Bounds on the lowest ²Σ⁺, ⁴Σ⁺ and ²Π levels of BH³⁺ at R = 1.25 bohr

Three electrons move in the continuum around fixed nuclei: B and H are a distance R apart, where R = 1.25. In atomic units Ĥ = h₁ + h₂ + h₃ + 1/r₁₂ + 1/r₁₃ + 1/r₂₃, with h = −∇²/2 − 5/r_B − 1/r_H. Energies omit the nuclear repulsion, 5/1.25 = 4. The point group is C∞v, of whose rotations about the z axis only multiples of 45° are used to sort the states. In each of the sectors ²Σ⁺ (totally symmetric), ⁴Σ⁺ and ²Π (transforming like x), the levels are E₀ ≤ E₁ ≤ …, with each multiplet counted once. Enclose E₀.

Bounds are rounded outwards (lower ones and ρ down, upper ones up). Percentage gaps come from the printed numbers.

The simplest bound unites the centres. With the hydrogen-like g_A = −∇²/2 − 6/r_A, h = (5/6)g_B + (1/6)g_H, so dropping the repulsion and filling each g's shells gives at least −40.5 for doublets (1s² 2s) and −27 for quartets (1s 2s 2p). The states of h below −0.92 are counted by the eigenvalues above 1 of its Birman–Schwinger kernel. Expanding that in 1300 Sturmians, with a bound on the rest, shows that eigenvalue number 31 is at most 0.919, so there are only 30: 10×σ + 6×π + 3×δ + φ. Gaussian orbitals |i⟩ approximate those, and 6×σ + 3×π + δ more allow for correlation. Bounds on their residuals prove h ≥ Σ eᵢ|i⟩⟨i| − 0.92(1 − P), where P projects on all 44. These are the main ones used below, with their radius about the centre of charge, their mean inverse distance from each kind of centre (which shows where they sit) and their e:

orbital | √⟨r²⟩ | ⟨1/r_B⟩ | ⟨1/r_H⟩ | e
1σ | 0.402 | 5.00 | 0.80 | −13.303
2σ | 1.03 | 1.23 | 1.45 | −4.396
1π | 1.06 | 1.28 | 0.72 | −3.829
3σ | 1.30 | 1.29 | 0.53 | −3.653
4σ | 1.7 | 0.79 | 1.06 | −2.271
2π | 1.9 | 0.65 | 0.68 | −2.007
5σ | 2.3 | 0.60 | 0.62 | −1.951
1δ | 2.0 | 0.61 | 0.51 | −1.874
3π | 2.5 | 0.60 | 0.42 | −1.793
6σ | 2.7 | 0.59 | 0.34 | −1.718
4π | 3.1 | 0.38 | 0.40 | −1.146
1φ | 3.3 | 0.36 | 0.34 | −1.096

Without repulsion a configuration has its bare energy, the sum of its e. Bazley's projection restores part of the repulsion: by Cauchy–Schwarz, 1/r₁₂ is at least the operator that is (Q r₁₂ Q)⁻¹ on a set Q of orbital pairs and 0 elsewhere. One use of it is to split Ĥ into pairs, as half the sum of hᵢ + hⱼ + 2/rᵢⱼ. Each term is then above −15.829 (³Σ⁺) as a triplet and −21.246 (¹Σ⁺) as a singlet. That gives (3/4)(−15.829 − 21.246) ≥ −27.807 for doublets, which have on average 3/2 pairs of each kind, and (3/2)(−15.829) ≥ −23.744 for quartets, whose three pairs are all triplets. With the three projected repulsions kept together, a state with an electron outside P is only known to lie above the other two electrons' bound plus that electron's −0.92. That is a ceiling on the bounds, at −23.823 − 0.92 = −24.743 for doublets and −16.714 − 0.92 = −17.634 for quartets. With all pairs in Q, the sectors with the lowest bounds are:

sector | lowest configuration | bare | configurations | E₀ ≥
²Σ⁺ | (1σ)² 2σ | −13.303 − 13.303 − 4.396 = −31.002 | 3328 | −26.310
²Π | (1σ)² 1π | −13.303 − 13.303 − 3.829 = −30.435 | 4741 | −25.624
²Δ | (1σ)² 1δ | −13.303 − 13.303 − 1.874 = −28.480 | 3508 | ceiling
²Φ | (1σ)² 1φ | −13.303 − 13.303 − 1.096 = −27.702 | 2349 | ceiling
⁴Σ⁺ | 1σ 2σ 3σ | −13.303 − 4.396 − 3.653 = −21.352 | 1412 | −18.837
⁴Π | 1σ 2σ 1π | −13.303 − 4.396 − 3.829 = −21.528 | 2245 | −18.815
⁴Σ⁻ | 1σ (1π)² | −13.303 − 3.829 − 3.829 = −20.961 | 1076 | −18.128
⁴Δ | 1σ 2σ 1δ | −13.303 − 4.396 − 1.874 = −19.573 | 1628 | ceiling
⁴Φ | 1σ 1π 1δ | −13.303 − 3.829 − 1.874 = −19.006 | 1085 | ceiling

The next bare energies in ²Σ⁺ are (1σ)² 3σ at −30.259, (1σ)² 4σ at −28.877 and (1σ)² 5σ at −28.557. The next bare energies in ⁴Σ⁺ are 1σ 2σ 4σ at −19.970, 1σ 2σ 5σ at −19.650 and 1σ 2σ 6σ at −19.417. The next bare energies in ²Π are (1σ)² 2π at −28.613, (1σ)² 3π at −28.399 and (1σ)² 4π at −27.752. With Q limited to pairs of the lowest orbitals (26 s in all), the ceiling and the first two levels' bounds are:

orbitals | ²Σ⁺ ceiling | E₀ ≥ | E₁ ≥ | ⁴Σ⁺ ceiling | E₀ ≥ | E₁ ≥ | ²Π ceiling | E₀ ≥ | E₁ ≥
2 | −25.214 | −27.948 | −26.898 | −18.053 | −20.470 | −19.229 | −25.214 | −28.124 | −26.302
4 | −25.209 | −27.943 | −26.891 | −17.877 | −20.470 | −19.229 | −25.209 | −26.297 | −26.181
5 | −25.168 | −26.857 | −26.520 | −17.733 | −19.085 | −19.028 | −25.168 | −26.256 | −26.136
8 | −25.162 | −26.835 | −26.194 | −17.714 | −19.006 | −18.746 | −25.162 | −26.130 | −26.036
13 | −25.154 | −26.808 | −26.111 | −17.699 | −18.988 | −18.498 | −25.154 | −26.110 | −25.381
18 | −25.142 | −26.791 | −26.086 | −17.694 | −18.963 | −17.878 | −25.142 | −26.097 | −25.348
30 | −25.134 | −26.778 | −26.072 | −17.690 | −18.951 | −17.865 | −25.134 | −26.082 | −25.148
37 | −25.053 | −26.660 | −25.955 | −17.659 | −18.888 | −17.814 | −25.053 | −25.973 | −25.058
44 | −24.743 | −26.310 | −25.606 | −17.634 | −18.837 | −17.772 | −24.743 | −25.624 | ceiling

For a normalized ψ of K symmetrized correlated Gaussians, λ = ⟨Ĥ⟩ is an upper bound and r = (Ĥ − λ)ψ is the residual. If λ < ρ ≤ E₁, then (Ĥ − E₀)(Ĥ − ρ) ≥ 0, which gives Temple's E₀ ≥ λ − ‖r‖²/(ρ − λ). Even with half its kinetic energy, h is certified to stay above −27. So with T the electrons' kinetic energy and any s > 0, Ĥ + c ≥ (T + s)/2 for c = 81 + s/2. Dividing the product by Ĥ + c discounts the residual's short wavelengths, and gives the weighted bound E₀ ≥ λ − μ(ρ + c)/(ρ − λ) for a certified μ ≥ 2⟨r|(T + s)⁻¹|r⟩. Both norms are rounded up far enough to cover the rounding of λ.

²Σ⁺ has ρ = −25.606, s = 20 and c = 91:

K | λ | ‖r‖² | μ | Temple's bound | weighted bound | seconds
4 | −25.819 | 211 | 0.347 | −1016.5 | −132.353 | 0.1
8 | −25.982 | 157 | 0.177 | −443.6 | −56.766 | 0.2
16 | −26.067 | 100 | 0.0613 | −243.0 | −34.763 | 0.6
32 | −26.095 | 56.8 | 0.0186 | −142.3 | −28.583 | 1.7
64 | −26.102 | 26.3 | 0.00419 | −79.2 | −26.655 | 5.8
128 | −26.1045 | 12.6 | 0.000695 | −51.4 | −26.1957 | 18
256 | −26.1047 | 7.54 | 0.000131 | −41.3 | −26.1219 | 70

In the last row ρ − λ = 0.4987, so the weighted bound subtracts 0.000131·65.394/0.4987 ≤ 0.0172.

⁴Σ⁺ has ρ = −17.772, s = 20 and c = 91:

K | λ | ‖r‖² | μ | Temple's bound | weighted bound | seconds
4 | −18.534 | 137 | 0.287 | −198.4 | −46.115 | 0.1
8 | −18.701 | 97.2 | 0.146 | −123.4 | −30.210 | 0.2
16 | −18.780 | 67.1 | 0.0625 | −85.4 | −23.321 | 0.5
32 | −18.809 | 37.9 | 0.0153 | −55.4 | −19.890 | 1.7
64 | −18.816 | 17.0 | 0.00387 | −35.1 | −19.088 | 5.0
128 | −18.8186 | 13.1 | 0.000931 | −31.4 | −18.8838 | 17
256 | −18.8189 | 9.61 | 0.000209 | −28.00 | −18.8336 | 68

In the last row ρ − λ = 1.0469, so the weighted bound subtracts 0.000209·73.228/1.0469 ≤ 0.0147.

²Π has ρ = −24.743, s = 20 and c = 91 (its Gaussians also reach ²Φ, which Bazley's bound puts above −24.743):

K | λ | ‖r‖² | μ | Temple's bound | weighted bound | seconds
4 | −25.151 | 206 | 0.434 | −530.1 | −95.631 | 0.2
8 | −25.352 | 109 | 0.109 | −204.4 | −37.211 | 0.5
16 | −25.400 | 71.3 | 0.0339 | −134.0 | −28.819 | 1.4
32 | −25.414 | 41.7 | 0.00913 | −87.6 | −26.316 | 3.8
64 | −25.419 | 25.5 | 0.00269 | −63.2 | −25.683 | 12
128 | −25.4200 | 8.47 | 0.000632 | −38.0 | −25.4819 | 38
256 | −25.4202 | 7.58 | 0.000189 | −36.7 | −25.4387 | 140

In the last row ρ − λ = 0.6772, so the weighted bound subtracts 0.000189·66.257/0.6772 ≤ 0.0185.

Here are the lower bounds together. In brackets is each one's gap to the best upper bound, relative to the ionization energy (the ion's ground energy, from a separate trial function, less this level's upper bound: −23.636 + 26.104 = 2.468 for ²Σ⁺, −23.636 + 25.420 = 1.784 for ²Π) and the mean electron repulsion (2.323 for ⁴Σ⁺).

method | ²Σ⁺ | ⁴Σ⁺ | ²Π
united centres | −40.5 (583%) | −27 (352%) | −40.5 (845%)
bare | −31.002 (198%) | −21.352 (109%) | −30.435 (281%)
pairs | −27.807 (69%) | −23.744 (212%) | −27.807 (134%)
Bazley, 44 orbitals | −26.310 (8.3%) | −18.837 (0.78%) | −25.624 (11%)
Temple | −41.3 (616%) | −28.00 (395%) | −36.7 (632%)
weighted | −26.1219 (0.70%) | −18.8336 (0.63%) | −25.4387 (1.0%)
E₀ ∈ | [−26.1219, −26.1047] | [−18.8336, −18.8189] | [−25.4387, −25.4202]

⁴Σ⁺ − ²Σ⁺ is in [7.2711, 7.3030], and the first row whose bound on ⁴Σ⁺ proves that order is "bare". ²Π − ²Σ⁺ is in [0.6660, 0.7017], and the first row whose bound on ²Π proves that order is "Bazley, 44 orbitals". Adding 4 for the centres puts ²Σ⁺ above −22.122, at least 0.350 above separated ground-state B³⁺ + H (at most −(5 − 5/16)² − 1/2 ≤ −22.472, by a screened 1s² trial function). The lowest doublet is ²Σ⁺, as the same methods give ²Π ≥ −25.4387 and at least −24.743 in every other sector. The lowest quartet is ⁴Σ⁺, as the same methods give ⁴Π ≥ −18.815, ⁴Σ⁻ ≥ −18.128 and at least −17.634 in every other sector. The last trial functions have these means, which are not bounds (Σ runs over the electrons or their pairs, and equivalent centres are averaged):

state | kinetic energy | r₁₂ | Σ1/rᵢⱼ | Σ1/r_B | Σ1/r_H
²Σ⁺ | 23.945 | 1.10 | 4.506 | 10.300 | 3.057
⁴Σ⁺ | 16.899 | 1.60 | 2.323 | 7.050 | 2.791
²Π | 23.468 | 1.13 | 4.495 | 10.224 | 2.263